Raising a lower bound a few operators at a time: 9 electrons in 6 orbitals of the carbon dioxide anion

The carbon dioxide anion (CO₂⁻, SMILES O=[C][O-], with its heavy atoms numbered from the left). It lies in the yz plane. Bond lengths in Å: O1–C, C–O3 1.25. We keep 9 electrons in 6 atom-centred combinations of ROHF/6-31G* orbitals of the doublet, and freeze the other 14. They are 1 = p(O1), 2 = sp(C), 3 = p(O3), 4 = px(O1), 5 = px(C), 6 = px(O3).

Let a_p and b_p remove an up and a down electron from orbital p, and E_pq = a_p†a_q + b_p†b_q. Then H = Σ h_pq E_pq + ½ Σ (pq|rs) (E_pq E_rs − δ_qr E_ps) is defined by these rounded integrals, with h_pq = h_qp and (pq|rs) = (qp|rs) = (rs|pq). Any others are set to zero. That can drop small repulsion integrals, apart from their mean field, which we add to h. With that and the rounding, this H is only a model of the active space. Energies are in millihartree.
h11 = −3469, h22 = −3117, h33 = −3477, h44 = −3468, h55 = −3171, h66 = −3469, h12 = 135, h13 = 3, h23 = 124, h45 = −105, h46 = −23, h56 = −105
(11|11) = 742, (11|22) = 346, (11|33) = 240, (11|44) = 687, (11|55) = 361, (11|66) = 232, (22|22) = 638, (22|33) = 343, (22|44) = 339, (22|55) = 549, (22|66) = 338, (33|33) = 745, (33|44) = 232, (33|55) = 361, (33|66) = 688, (44|44) = 787, (44|55) = 368, (44|66) = 226, (55|55) = 645, (55|66) = 368, (66|66) = 787
(12|12) = 9, (14|14) = 38, (15|15) = 2, (23|23) = 7, (24|24) = 4, (25|25) = 53, (26|26) = 4, (35|35) = 2, (36|36) = 38, (45|45) = 6, (56|56) = 6
(11|12) = −26, (11|23) = 8, (11|45) = −7, (11|46) = 9, (11|56) = −9, (22|12) = 11, (22|13) = −3, (22|23) = 3, (22|45) = −10, (22|56) = −10, (33|12) = 11, (33|23) = −14, (33|45) = −9, (33|46) = 9, (33|56) = −7, (44|12) = −22, (44|23) = 9, (44|45) = −8, (44|46) = 10, (44|56) = −10, (55|23) = −5, (55|45) = −7, (55|46) = −2, (55|56) = −7, (66|12) = 12, (66|23) = −11, (66|45) = −10, (66|46) = 10, (66|56) = −8
(12|45) = −3, (14|24) = −2, (14|25) = −3, (15|25) = 3, (23|56) = −3, (24|25) = −4, (25|26) = −4, (25|36) = −3

E₀ is the lowest energy of this finite-basis H for 9 electrons with total spin 1/2. ⟨H⟩ is linear in the moments γ_pq = ⟨E_pq⟩ and Γ(pq|rs) = ⟨E_pq E_rs⟩ − δ_qr γ_ps, the spin-free one- and two-electron reduced density matrices (RDMs). As H is real, we can take the state to be real, with γ_pq = γ_qp and Γ(pq|rs) = Γ(rs|pq) = Γ(qp|sr). Minimizing ⟨H⟩ over all values of the moments that meet a chosen set of necessary conditions is a semidefinite program, and gives a lower bound (the variational 2-RDM method, or bootstrap).

Our operators are the excitations E_pq, the triplet excitations M_pq = √6 b_p†a_q, the singlet pairs S_pq = b_q a_p + b_p a_q, the triplet pairs T_pq = √6 a_q a_p, the hole pairs S† and T†, and c_p = √2 a_p and c†. The square roots only clear fractions. Averaging a state over all directions of its spin leaves γ and Γ unchanged, so we always do so, for trial states too. Then γ and Γ determine the averages of our operators' products. Normal ordering gives
⟨E_pq†E_rs⟩ = δ_pr γ_qs + Γ(qp|rs)

The N-representability conditions that we impose are:
- Sum rules, two for the number of electrons and one for the total spin: Σ γ_pp = 9, Σ_r Γ(pq|rr) = 8γ_pq and Σ Γ(pq|qp) = −24.
- Box bounds: 0 ≤ γ_pp ≤ 2, 0 ≤ Γ(pp|qq) ≤ 4, and any other γ is within ±1 and Γ within ±2.
- ⟨A†A⟩ ≥ 0 for each single operator A above.
- The square O†O has ⟨O†O⟩ ≥ 0 for every real combination O of the operators in a chosen basis, so that their moment matrix ⟨A†B⟩ is positive semidefinite. It has a block for each type of operator, and the constant 1 counts as type E. Complete blocks give the P (S, T), Q (S†, T†) and G (E, M) conditions.

This H is small enough to diagonalize, so we do that first. To make a trial state, we take the main kets of the exact lowest state, and optimize and round their amplitudes. This trial state, which we don't normalize, gives an upper bound. In its kets, pq creates the singlet pair a_p†b_q† + a_q†b_p†, pp creates a_p†b_p†, and a lone p creates a_p†.
ψ = 100|11 33 44 66 2⟩ + 67|11 33 45 66 2⟩ + 66|11 33 44 56 2⟩ + 55|22 33 44 66 1⟩ + 53|11 22 44 66 3⟩ − 38|11 33 46 55 2⟩ + 34|22 33 44 56 1⟩ + 33|11 22 45 66 3⟩ + 21|22 33 45 66 1⟩ + 20|11 33 44 55 2⟩ + 20|11 33 55 66 2⟩ + 19|11 22 44 56 3⟩ − 12|22 33 46 55 1⟩ − 11|11 22 46 55 3⟩ + 10|11 22 55 66 3⟩ + 10|22 33 44 55 1⟩ + 5|11 25 33 44 6⟩ + 5|11 25 33 66 4⟩ + 5|22 33 55 66 1⟩ + 4|11 22 44 55 3⟩ − 4|11 44 55 66 3⟩ − 4|33 44 55 66 1⟩
Its energy is U ≈ −16616.193, and its correlation energy, counted from the determinant of its most occupied natural orbitals, is 33. The orbitals hold 1.84, 1.30, 1.86, 1.63, 0.74 and 1.64 electrons, each rounded separately. By the gap we mean U minus the lower bound, and by a gain or loss a rise or fall of the lower bound. We also solve with complete blocks beforehand, and use that bound and E₀ to judge our progress and decide when to stop.

We start from 36 operators, and add 10 by a quick search that, after each solve, takes the candidate with the highest estimated gain per operator. That gives this basis:
Complete blocks: S†, T†
Block E: E15, E24, E25, E26, E35, E62
Block S: S22, S45, S55, S56
The bound is then −16640.62.

At each step we look for single operators or small groups that would rule out the current minimizer, and shortlist them, mainly by cheap estimates that use ψ. We try each candidate by solving again, and keep the one that raises the bound most per operator. Those that we show or work through are picked afterwards: the winner, and a sample that favours large gains and violations. Choices are made before rounding, and ties or very near ties are broken arbitrarily. Gains, losses and computed bounds follow from the rounded gaps, so a very small gain or loss shows as zero. Moments, matrix entries, weights and other diagnostics are each rounded from unrounded values, so they can disagree in the last digits, or show as zero when small. Numbers are computed in floating point unless they are called proved. Proved bounds are rounded outwards, and the windows between them come from the printed numbers, as do percentages. By the minimizer we mean the optimal moments, taken near their analytic centre if they aren't unique.

The dual solution is a certificate: it writes ⟨H⟩ as the bound plus nonnegative terms, such as weighted squares. A term's slack is its value in ψ, so the slacks add up to the gap and show where the bound, or ψ, falls short. In a tight certificate, an operator's square can therefore have a large weight only if the operator nearly annihilates ψ. A certificate's split into squares isn't unique, so squares that we quote in different places can come from different splits.

Step 1. The gap is 24.43. We try 27 candidates, and show 4.
Slack in each block or other part of the certificate, leaving out any that rounds to zero: single operators 0.1, E 2.0, S 0.8, S† 12.7, T† 8.8.
Terms with most slack, taking at most one from each block: the square of S44† + 0.95 S66† + 0.67 S55† + 0.62 S56† + … with weight 52 has 5; the square of T14† + 0.92 T36† − 0.8 T25† − 0.44 T24† + … with weight 62 has 4.0.
Gains from some candidates: E51 → 0.23; S12 → 0.42; S12 and S23 → 0.98; S44 → 0.75.
A larger group can help where its members can't. So when progress is slow, we may also add many of a block's operators at once, and repeatedly drop those that the certificate needs least. Of the groups along the way that are small enough for one step (never over 14) and keep over 15% of the gain that the pruning starts with, we take the one that gains most per operator. Blocks that are hardly violated or lack fewer than four operators are left out. A dash means that the operators added gain too little to be worth pruning, or that pruning left no such group.
block | lowest eigenvalue if complete | missing operators | gain from all | group left by pruning | its gain | per operator
E | −0.072 | 31 | 20.28 | 1, E11, E12, E22, E32, E44, E45, E55, E65 | 12.87 | 1.43
M | −0.073 | 36 | 3.33 | M24, M25, M26, M41, M45, M46, M55, M56, M62, M63, M64, M65 | 2.51 | 0.21
S | −0.23 | 17 | 3.50 | S44, S46, S66 | 2.80 | 0.93
We keep the constant, E11, E12, E22, E32, E44, E45, E55 and E65.

If a square averages to −v at the minimizer, forcing it up to zero should raise the bound by about kv²/2, where k is its stiffness. A new operator often gains more than that, since it allows other squares too. One extra solve gives the stiffness of every square: 1/k = gᵀ(∇²Φ)⁻¹g, where g is the gradient of that average with respect to the independent moments, and Φ = −μ Σ log det is the interior-point solver's barrier, summed over the blocks and scalar inequalities, at the central path's point with μ = gap/200.

Step 2. The gap is 11.56. We try 30 candidates, and show 10.
The off-diagonal moments that lower the minimizer's energy most, relative to ψ, are Γ(25|25) = −0.09 (−0.02 in ψ; coefficient 53 in ⟨H⟩, counting every term with this moment), Γ(25|52) = −0.56 (−0.50 in ψ; coefficient 53 in ⟨H⟩) and γ12 = −0.324 (−0.320 in ψ; coefficient 270 in ⟨H⟩).
The minimizer has Γ(25|52) = −0.56 (−0.50 in ψ; coefficient 53 in ⟨H⟩) and Γ(25|25) = −0.09 (−0.02 in ψ; coefficient 53 in ⟨H⟩). For A = E25, B = E24, C = E26 and D = E52,
⟨A†A⟩ = γ55 + Γ(25|52) = 0.2090
⟨A†B⟩ = γ45 + Γ(24|52) = 0.2252, ⟨B†B⟩ = γ44 + Γ(24|42) = 0.602
⟨A†C⟩ = γ56 + Γ(25|62) = 0.2198, ⟨B†C⟩ = γ46 + Γ(24|62) = −0.0828, ⟨C†C⟩ = γ66 + Γ(26|62) = 0.611
⟨A†D⟩ = Γ(25|25) = −0.0868, ⟨B†D⟩ = Γ(24|25) = 0.056, ⟨C†D⟩ = Γ(25|26) = 0.054, ⟨D†D⟩ = γ22 + Γ(25|52) = 0.738
So O = A − 0.45B − 0.4C + 0.18D has ⟨O†O⟩ = −0.0038, against 0.038 in ψ.
Adding E52 would give the enlarged matrix the lowest eigenvalue −0.0052, whose eigenvector's square has stiffness 17000, which suggests a gain of 0.23. It gains 0.29.
Other candidates:
add | lowest eigenvector of the enlarged matrix | eigenvalue −v | eigenvector's square in ψ | k | kv²/2 | gain
E42 | 0.7 E25 + 0.5 E15 − 0.4 E26 − 0.2 E42 + … | −0.0012 | 0.027 | 23000 | 0.02 | 0.05
E46, E54, E56 | 0.5 E45 + 0.5 E55 − 0.4 E46 − 0.4 E44 + … | −0.014 | 0.0031 | 29000 | 2.8 | 3.19
E46, E56 | 0.6 E45 + 0.5 E55 − 0.4 E46 − 0.3 E11 + … | −0.0090 | 0.0070 | 32000 | 1.3 | 2.24
E54, E64 | 0.6 E45 + 0.5 E55 − 0.4 E44 − 0.3 E64 + … | −0.0094 | 0.0042 | 77000 | 3.4 | 2.93
S12, S23 | 0.7 S55 + 0.4 S22 − 0.3 S56 − 0.3 S45 + … | −0.12 | 0.083 | 95 | 0.68 | 1.06
S12, S23, S66 | 0.7 S55 − 0.4 S56 + 0.4 S22 + 0.3 S12 + … | −0.14 | 0.064 | 95 | 0.93 | 1.48
S23 | 0.8 S55 − 0.3 S56 − 0.3 S45 + 0.2 S23 + … | −0.032 | 0.079 | 360 | 0.18 | 0.34
S44 | 0.8 S55 − 0.5 S45 − 0.3 S56 + 0.2 S44 + … | −0.028 | 0.036 | 1700 | 0.67 | 0.48
S46 | 0.9 S55 − 0.3 S56 − 0.3 S45 − 0.1 S46 + … | −0.016 | 0.039 | 2500 | 0.32 | 0.26
We keep E54 and E64. The operator E54 + 1.9 E64 puts an electron into the bonding combination of px(C) and px(O3), φ5 + 1.9φ6 (where φ_p is orbital p), which already holds 1.98 electrons. So its square averages to only 0.11 in ψ, against 1.5 for E54 alone. The new certificate has E54 in the square of E55 + 0.9 E45 − 0.53 E64 − 0.51 E54 − 1.53 + …, with weight 89.

Step 3. The gap is 8.63. We try 30 candidates, and show 9.
Slack by part: single operators 0.2, E 4.1, S 0.9, S† 2.8, T† 0.6.
Terms with most slack: the square of E25 − 0.54 E26 − 0.53 E24 + 0.36 E15 + … with weight 38 has 2.1; the square of S22† + 0.8 S44† + 0.59 S66† + 0.47 S12† + … with weight 26 has 1.5; the square of S55 − 0.44 S56 − 0.42 S45 + 0.23 S22 with weight 11 has 0.9.
Off the diagonal, the energy is lowered most by Γ(25|25) = −0.09 (−0.02 in ψ; coefficient 53 in ⟨H⟩), Γ(25|52) = −0.55 (−0.50 in ψ; coefficient 53 in ⟨H⟩), γ12 = −0.3232 (−0.3204 in ψ; coefficient 270 in ⟨H⟩) and γ23 = −0.3075 (−0.3052 in ψ; coefficient 248 in ⟨H⟩).
The minimizer has Γ(25|52) = −0.55 (−0.50 in ψ; coefficient 53 in ⟨H⟩) and Γ(25|26) = 0.05 (0.01 in ψ; coefficient −8 in ⟨H⟩). For A = E25, B = E14, C = E26 and D = E62,
⟨A†A⟩ = γ55 + Γ(25|52) = 0.201
⟨A†B⟩ = Γ(14|52) = 0.1108, ⟨B†B⟩ = γ44 + Γ(14|41) = 0.145
⟨A†C⟩ = γ56 + Γ(25|62) = 0.221, ⟨B†C⟩ = Γ(14|62) = −0.051, ⟨C†C⟩ = γ66 + Γ(26|62) = 0.614
⟨A†D⟩ = Γ(25|26) = 0.054, ⟨B†D⟩ = Γ(14|26) = −0.012, ⟨C†D⟩ = Γ(26|26) = −0.015, ⟨D†D⟩ = γ22 + Γ(26|62) = 0.28
So O = A − 0.9B − 0.4C − 0.2D has ⟨O†O⟩ = −0.013, against 0.023 in ψ.
Adding E14 would give eigenvalue −0.0090 and stiffness 13000, so we expect 0.53. It gains 0.48.
Other candidates:
add | eigenvector | −v | in ψ | k | kv²/2 | gain
E14, E51, E52 | 0.7 E25 − 0.4 E14 − 0.4 E26 + 0.3 E15 + … | −0.021 | 0.036 | 3200 | 0.71 | 1.02
E41 | 0.7 E25 − 0.4 E26 − 0.4 E24 − 0.1 E41 + … | −0.0045 | 0.033 | 13000 | 0.13 | 0.21
S12 | 0.8 S55 − 0.4 S56 − 0.3 S45 + 0.2 S12 + … | −0.053 | 0.091 | 270 | 0.38 | 0.55
S12, S13, S23 | 0.7 S55 + 0.4 S22 + 0.3 S12 + 0.3 S23 + … | −0.15 | 0.070 | 81 | 0.91 | 1.22
S12, S23 | 0.7 S55 + 0.4 S22 − 0.3 S56 − 0.3 S45 + … | −0.13 | 0.085 | 100 | 0.85 | 1.14
S12, S23, S66 | 0.7 S55 − 0.4 S56 + 0.4 S22 + 0.3 S12 + … | −0.15 | 0.066 | 100 | 1.1 | 1.59
S12, S66 | 0.7 S55 − 0.5 S56 + 0.3 S22 − 0.3 S45 + … | −0.082 | 0.067 | 230 | 0.77 | 1.01
S46 | 0.9 S55 − 0.3 S56 − 0.3 S45 − 0.1 S46 + … | −0.018 | 0.042 | 2300 | 0.37 | 0.27
We keep S12 and S23. The new certificate has S23 in the square of S55 − 0.44 S56 − 0.42 S45 + 0.38 S22 + 0.19 S23 + …, with weight 11, and its cross terms with S23 supply 3.4 of the coefficient 6 of Γ(22|23) in ⟨H⟩.

Step 4. The gap is 7.49. We try 29 candidates, and show 7.
The minimizer has Γ(25|52) = −0.55 (−0.50 in ψ; coefficient 53 in ⟨H⟩). For A = E25, B = E36, C = E24 and D = E62,
⟨A†A⟩ = γ55 + Γ(25|52) = 0.1998
⟨A†B⟩ = Γ(25|63) = 0.1091, ⟨B†B⟩ = γ66 + Γ(36|63) = 0.1317
⟨A†C⟩ = γ45 + Γ(24|52) = 0.2181, ⟨B†C⟩ = Γ(24|63) = −0.0422, ⟨C†C⟩ = γ44 + Γ(24|42) = 0.599
⟨A†D⟩ = Γ(25|26) = 0.039, ⟨B†D⟩ = Γ(26|36) = 0.002, ⟨C†D⟩ = Γ(24|26) = −0.022, ⟨D†D⟩ = γ22 + Γ(26|62) = 0.28
So O = A − 0.9B − 0.4C − 0.2D has ⟨O†O⟩ = −0.0061, against 0.024 in ψ.
Adding E36 would give eigenvalue −0.0055 and stiffness 12000, so we expect 0.18. It gains 0.24.
Other candidates:
add | eigenvector | −v | in ψ | k | kv²/2 | gain
E14 | 0.6 E25 − 0.6 E14 − 0.4 E26 + 0.3 E15 + … | −0.0088 | 0.012 | 11000 | 0.43 | 0.42
E66 | 0.5 E45 − 0.4 E65 + 0.4 E66 − 0.4 E11 + … | −0.0016 | 0.0034 | 4100 | 0.01 | 0.01
S11, S13, S66 | 0.7 S55 − 0.5 S56 + 0.4 S22 + 0.3 S12 + … | −0.043 | 0.030 | 640 | 0.59 | 0.63
S13 | 0.8 S55 + 0.3 S22 − 0.3 S56 + 0.07 S13 + … | −0.0069 | 0.054 | 1700 | 0.04 | 0.08
S44 | 0.7 S55 − 0.5 S45 + 0.3 S22 + 0.2 S44 + … | −0.027 | 0.034 | 2000 | 0.73 | 0.48
S66 | 0.7 S55 − 0.5 S56 + 0.3 S22 + 0.2 S66 + … | −0.028 | 0.033 | 1400 | 0.55 | 0.45
We keep S44, which takes a singlet pair from px(O1).

Step 5. The gap is 7.01. We try 30 candidates, and show 7.
(a) The minimizer has Γ(25|52) = −0.55 (−0.50 in ψ; coefficient 53 in ⟨H⟩). For A = E25, B = E36, C = E24 and D = E62,
⟨A†A⟩ = γ55 + Γ(25|52) = 0.1977
⟨A†B⟩ = Γ(25|63) = 0.1099, ⟨B†B⟩ = γ66 + Γ(36|63) = 0.1309
⟨A†C⟩ = γ45 + Γ(24|52) = 0.2152, ⟨B†C⟩ = Γ(24|63) = −0.0410, ⟨C†C⟩ = γ44 + Γ(24|42) = 0.593
⟨A†D⟩ = Γ(25|26) = 0.036, ⟨B†D⟩ = Γ(26|36) = 0.002, ⟨C†D⟩ = Γ(24|26) = −0.020, ⟨D†D⟩ = γ22 + Γ(26|62) = 0.27
So O = A − 0.9B − 0.4C − 0.15D has ⟨O†O⟩ = −0.0075, against 0.021 in ψ.
Adding E36 would give eigenvalue −0.0057 and stiffness 13000, so we expect 0.21. It gains 0.28.
(b) The minimizer has Γ(25|52) = −0.55 (−0.50 in ψ; coefficient 53 in ⟨H⟩). For A = E25, B = E14 and C = E26,
⟨A†A⟩ = γ55 + Γ(25|52) = 0.198
⟨A†B⟩ = Γ(14|52) = 0.1128, ⟨B†B⟩ = γ44 + Γ(14|41) = 0.144
⟨A†C⟩ = γ56 + Γ(25|62) = 0.225, ⟨B†C⟩ = Γ(14|62) = −0.051, ⟨C†C⟩ = γ66 + Γ(26|62) = 0.596
So O = A − 0.9B − 0.4C has ⟨O†O⟩ = −0.010, against 0.016 in ψ.
Adding E14 would give eigenvalue −0.010 and stiffness 12000, so we expect 0.60. It gains 0.58.
Gains from other candidates: E13, E46 and E56 → 1.57; E46 and E56 → 0.92; E56 → 0.26; S11 → 0.09; S66 → 0.09.
We keep E14, which moves an electron from px(O1) to p(O1).

Step 6. The gap is 6.43. We try 30 candidates, and show 6.
Terms with most slack: the square of E25 − 0.58 E14 − 0.47 E26 + 0.32 E35 + … with weight 58 has 1.3; the square of S25† + 0.93 S26† + 0.67 S15† + 0.59 S24† + … with weight 22 has 0.8.
Off the diagonal, the energy is lowered most by Γ(25|52) = −0.56 (−0.50 in ψ; coefficient 53 in ⟨H⟩), Γ(25|25) = −0.06 (−0.02 in ψ; coefficient 53 in ⟨H⟩) and γ56 = 0.6552 (0.6520 in ψ; coefficient −210 in ⟨H⟩).
add | eigenvector | −v | in ψ | k | kv²/2 | gain
E21 | 0.5 E55 + 0.4 E45 − 0.4 E11 + 0.2 E21 + … | −0.0011 | 0.0019 | 350000 | 0.21 | 0.30
E21, E23, E46, E66 | 0.5 E65 − 0.5 E66 + 0.4 E22 − 0.3 E45 + … | −0.0090 | 0.0030 | 2100 | 0.09 | 1.23
E23 | 0.3 E11 − 0.2 E45 + 0.07 E23 − 0.9 + … | −0.00062 | 0.00064 | 180000 | 0.03 | 0.19
M15, M25, M35, M42 | 0.7 M15 + 0.6 M35 − 0.5 M25 − 0.1 M42 | −0.0084 | 0.0068 | 4500 | 0.16 | 0.26
S11, S13, S33 | 0.6 S55 + 0.4 S22 − 0.4 S45 + 0.3 S12 + … | −0.023 | 0.024 | 400 | 0.11 | 0.19
S46, S66 | 0.6 S55 − 0.5 S56 − 0.4 S45 + 0.2 S22 + … | −0.015 | 0.023 | 850 | 0.10 | 0.18
We keep E21, E23, E46 and E66. The sum E44 + E55 + E66 counts the electrons in px(O1), px(C) and px(O3) together, and that number fluctuates much less than its parts: its variance is 0.0030 in ψ, against 0.26 for E66 alone. The new certificate has E66 in the square of E55 + 0.73 E22 + 0.35 E66 + 0.34 E44 − 0.27 E64 − 3.76 + …, with weight 142, and its cross terms with E66 supply −27 of the coefficient −46 of γ46 in ⟨H⟩.

With 19 operators added, the bound is −16621.39 and the gap is 5.20. We stop here to keep the program small.

To judge what completing one block would gain, we can add up kv²/2 over the negative eigenvectors that it would have at the last minimizer:
block | lowest eigenvalue | Σ kv²/2 | gain
E | −0.011 | 1.5 | 2.16
M | −0.017 | 0.42 | 0.67
S | −0.025 | 0.13 | 0.31
T | 0.072 | 0 | 0.00
Completing every block, which gives all of P, Q and G, would leave a gap of 2.136. Adding the T1 and T2 conditions as well, ⟨O†O + OO†⟩ ≥ 0 for every cubic O, would leave 0.280.

To see which of the first 5 choices still matter, we take each out of the final basis in turn:
operators | gain when added | loss if removed now
1, E11, E12, E22, E32, E44, E45, E55, E65 | 12.87 | 17.44
E54, E64 | 2.93 | 2.60
S12, S23 | 1.14 | 1.10
S44 | 0.48 | 0.60
E14 | 0.58 | 0.68

The sum-of-squares certificate for the conditions that we chose, rounded to rational numbers and verified in exact arithmetic, proves E₀ ≥ −16621.40. These are some of its main squares:
weight | operator | slack
215 | E55 + 0.77 E22 + 0.49 E65 − 3.59 + … | 0.7
177 | T14† + 0.26 T15† − 0.24 T24† − 0.13 T25† + … | 0.02
132 | E11 + 0.88 E44 − 0.83 E45 − 3.13 + … | 0.2
60 | E25 − 0.62 E14 − 0.47 E26 + 0.32 E35 + … | 1.3
55 | T15† + 0.54 T24† + 0.45 T16† − 0.13 T25† + … | 0.04
53 | T35† + 0.51 T26† − 0.23 T25† + 0.12 T34† + … | 0.1
The operator T15† − 0.5 T25† puts an electron into the combination of orbitals φ1 − 0.5φ2, which already holds 1.99 electrons. So its square averages to only 0.013 in ψ, against 0.32 for T15† alone.
The operator T15† + 1.9 T16† puts an electron into the bonding combination of px(C) and px(O3), φ5 + 1.9φ6, which already holds 1.98 electrons. So its square averages to only 0.022 in ψ, against 0.32 for T15† alone.
The operator T25† − 2.3 T35† puts an electron into the combination of orbitals φ2 − 2.3φ3, which already holds 1.99 electrons. So its square averages to only 0.074 in ψ, against 1.3 for T25† alone.

With the trial state, we have proved −16621.40 ≤ E₀ ≤ −16616.19, a window of 5.21, or 16% of ψ's correlation energy. Our earlier diagonalization gave E₀ ≈ −16616.38, so the lower bound is off by 5.02 and the upper by 0.19.